Temple's inequality for the spin-1 XXZ model on a graph of five sites and eight bonds

The bonds ⟨ij⟩ are 1–2, 1–3, 2–3, 2–4, 2–5, 3–4, 3–5, 4–5. H = Σ J [Δ SᵢᶻSⱼᶻ − SᵢˣSⱼˣ − SᵢʸSⱼʸ], in the sector whose total Sᶻ is N below its maximum. Enclose the lowest eigenvalue E₀ for
  (a) N = 2; J = 6 on 1–2, 1–3, 2–3, 4–5 and 4 elsewhere; Δ = 1/2
  (b) N = 2; J = 2; Δ = 1

Bounds on energies and overlaps are rounded outwards (lower ones down, upper ones up). Percentages come from the rounded numbers as printed.

(a) Label each site by its number m of steps down from Sᶻ = 1, and write each coefficient as ψ times the root of the product of the binomial coefficients C(2, m). No off-diagonal element is positive, so by Perron–Frobenius some ground state is nonnegative and has every symmetry. Up to the site permutations (2 3) and (4 5), the amplitudes (with their weights) are ψ₁ on 20000 (1), ψ₂ on 11000 (8), ψ₃ on 10010 (8), ψ₄ on 02000 (2), ψ₅ on 01100 (4), ψ₆ on 01010 (16), ψ₇ on 00020 (2), ψ₈ on 00011 (4). The weight w counts the configurations that share an amplitude, times that product. H is symmetric for the squared norm Σ wψ², and ⟨H⟩ = Σ wψ(Hψ)/Σ wψ². On the amplitudes, H acts as
  (Hψ)₁ = 8ψ₁ − 24ψ₂
  (Hψ)₂ = −3ψ₁ + ψ₂ − 8ψ₃ − 3ψ₄ − 6ψ₅
  (Hψ)₃ = −8ψ₂ + ψ₃ − 12ψ₆
  (Hψ)₄ = −12ψ₂ − 12ψ₅ − 16ψ₆
  (Hψ)₅ = −12ψ₂ − 6ψ₄ + 3ψ₅ − 16ψ₆
  (Hψ)₆ = −6ψ₃ − 2ψ₄ − 4ψ₅ − 7ψ₆ − 2ψ₇ − 4ψ₈
  (Hψ)₇ = −16ψ₆ + 6ψ₇ − 12ψ₈
  (Hψ)₈ = −16ψ₆ − 6ψ₇ + 9ψ₈

Delete row and column 6. What is left maps (2, 2, 1, 3, 2, 1, 1) to (−32, −33, −15, −48, −36, −6, 3), so none of its levels is below the smallest entry-by-entry ratio of the second vector to the first (Barta). By interlacing, the second level of these equations is at least β = −18. Then ⟨(H − E₀)(H − β)⟩ ≥ 0 gives E₀ ≥ ⟨H⟩ − σ²/(β − ⟨H⟩), for a state of variance σ² with ⟨H⟩ < β (Temple), while E₀ ≤ ⟨H⟩.

ψ = (1, 2, 2, 4, 3, 2, 2, 1) has Hψ = (−40, −47, −38, −92, −71, −54, −32, −35), and
  ⟨ψ|ψ⟩ = 1 + 32 + 32 + 32 + 36 + 64 + 8 + 4 = 209
  ⟨ψ|Hψ⟩ = −40 − 752 − 608 − 736 − 852 − 1728 − 128 − 140 = −4984
  ⟨Hψ|Hψ⟩ = 1600 + 17672 + 11552 + 16928 + 20164 + 46656 + 2048 + 4900 = 121520
So ⟨H⟩ = −4984/209 ≤ −23.8468 and σ² = 121520/209 − (4984/209)² ≈ 12.7612. In terms of the three sums, Temple's bound is (β⟨ψ|Hψ⟩ − ⟨Hψ|Hψ⟩)/(β⟨ψ|ψ⟩ − ⟨ψ|Hψ⟩), so E₀ ≥ [−18·(−4984) − 121520]/[−18·209 + 4984] ≥ −26.0295.

ψ = (5, 7, 6, 14, 11, 8, 6, 5) has Hψ = (−128, −164, −146, −344, −263, −196, −152, −119), and
  ⟨ψ|ψ⟩ = 25 + 392 + 288 + 392 + 484 + 1024 + 72 + 100 = 2777
  ⟨ψ|Hψ⟩ = −640 − 9184 − 7008 − 9632 − 11572 − 25088 − 1824 − 2380 = −67328
  ⟨Hψ|Hψ⟩ = 16384 + 215168 + 170528 + 236672 + 276676 + 614656 + 46208 + 56644 = 1632936
So ⟨H⟩ = −67328/2777 ≤ −24.2448 and σ² = 1632936/2777 − (67328/2777)² ≈ 0.2080. Then E₀ ≥ [−18·(−67328) − 1632936]/[−18·2777 + 67328] ≥ −24.2782. This state's squared overlap with the ground state is at least (β − ⟨H⟩)/(β − E₀) (Eckart), and so by the lower bound at least 0.994.

Hence −24.2782 ≤ E₀ ≤ −24.2448, a gap of 0.14% of the trial energy's depth below the best unsymmetrized configuration (at 0). Numerically (uncertified) E₀ ≈ −24.2530, so the lower bound has 75% of the slack.

(b) Now
  (Hψ)₁ = 8ψ₁ − 8ψ₂
  (Hψ)₂ = −ψ₁ + 4ψ₂ − 4ψ₃ − ψ₄ − 2ψ₅
  (Hψ)₃ = −4ψ₂ + 4ψ₃ − 4ψ₆
  (Hψ)₄ = −4ψ₂ − 4ψ₅ − 8ψ₆
  (Hψ)₅ = −4ψ₂ − 2ψ₄ + 2ψ₅ − 8ψ₆
  (Hψ)₆ = −2ψ₃ − ψ₄ − 2ψ₅ − ψ₇ − 2ψ₈
  (Hψ)₇ = −8ψ₆ + 4ψ₇ − 4ψ₈
  (Hψ)₈ = −8ψ₆ − 2ψ₇ + 6ψ₈

Delete row and column 6. What is left maps (2, 2, 1, 5, 3, 1, 1) to (0, −9, −4, −20, −12, 0, 4), so β = −9/2.

ψ = (1, 1, 1, 4, 3, 2, 2, 1) has Hψ = (0, −11, −8, −32, −22, −16, −12, −14), and
  ⟨ψ|ψ⟩ = 1 + 8 + 8 + 32 + 36 + 64 + 8 + 4 = 161
  ⟨ψ|Hψ⟩ = −88 − 64 − 256 − 264 − 512 − 48 − 56 = −1288
  ⟨Hψ|Hψ⟩ = 968 + 512 + 2048 + 1936 + 4096 + 288 + 784 = 10632
So ⟨H⟩ = −1288/161 = −8 and σ² = 10632/161 − (1288/161)² ≈ 2.0373. Then E₀ ≥ [−(9/2)·(−1288) − 10632]/[−(9/2)·161 + 1288] = −9672/1127 ≥ −8.5821.

ψ = (2, 4, 4, 14, 10, 7, 6, 5) has Hψ = (−16, −36, −28, −112, −80, −58, −52, −38), and
  ⟨ψ|ψ⟩ = 4 + 128 + 128 + 392 + 400 + 784 + 72 + 100 = 2008
  ⟨ψ|Hψ⟩ = −32 − 1152 − 896 − 3136 − 3200 − 6496 − 624 − 760 = −16296
  ⟨Hψ|Hψ⟩ = 256 + 10368 + 6272 + 25088 + 25600 + 53824 + 5408 + 5776 = 132592
So ⟨H⟩ = −16296/2008 = −2037/251 ≤ −8.1155 and σ² = 132592/2008 − (16296/2008)² ≈ 0.1699. Then E₀ ≥ [−(9/2)·(−16296) − 132592]/[−(9/2)·2008 + 16296] = −2963/363 ≥ −8.1626. This state's squared overlap with the ground state is at least 0.987.

Hence −8.1626 ≤ E₀ ≤ −8.1155, a gap of 0.58% of the trial energy's depth below the best unsymmetrized configuration (at 0). Numerically E₀ ≈ −8.1255, so the lower bound has 79% of the slack.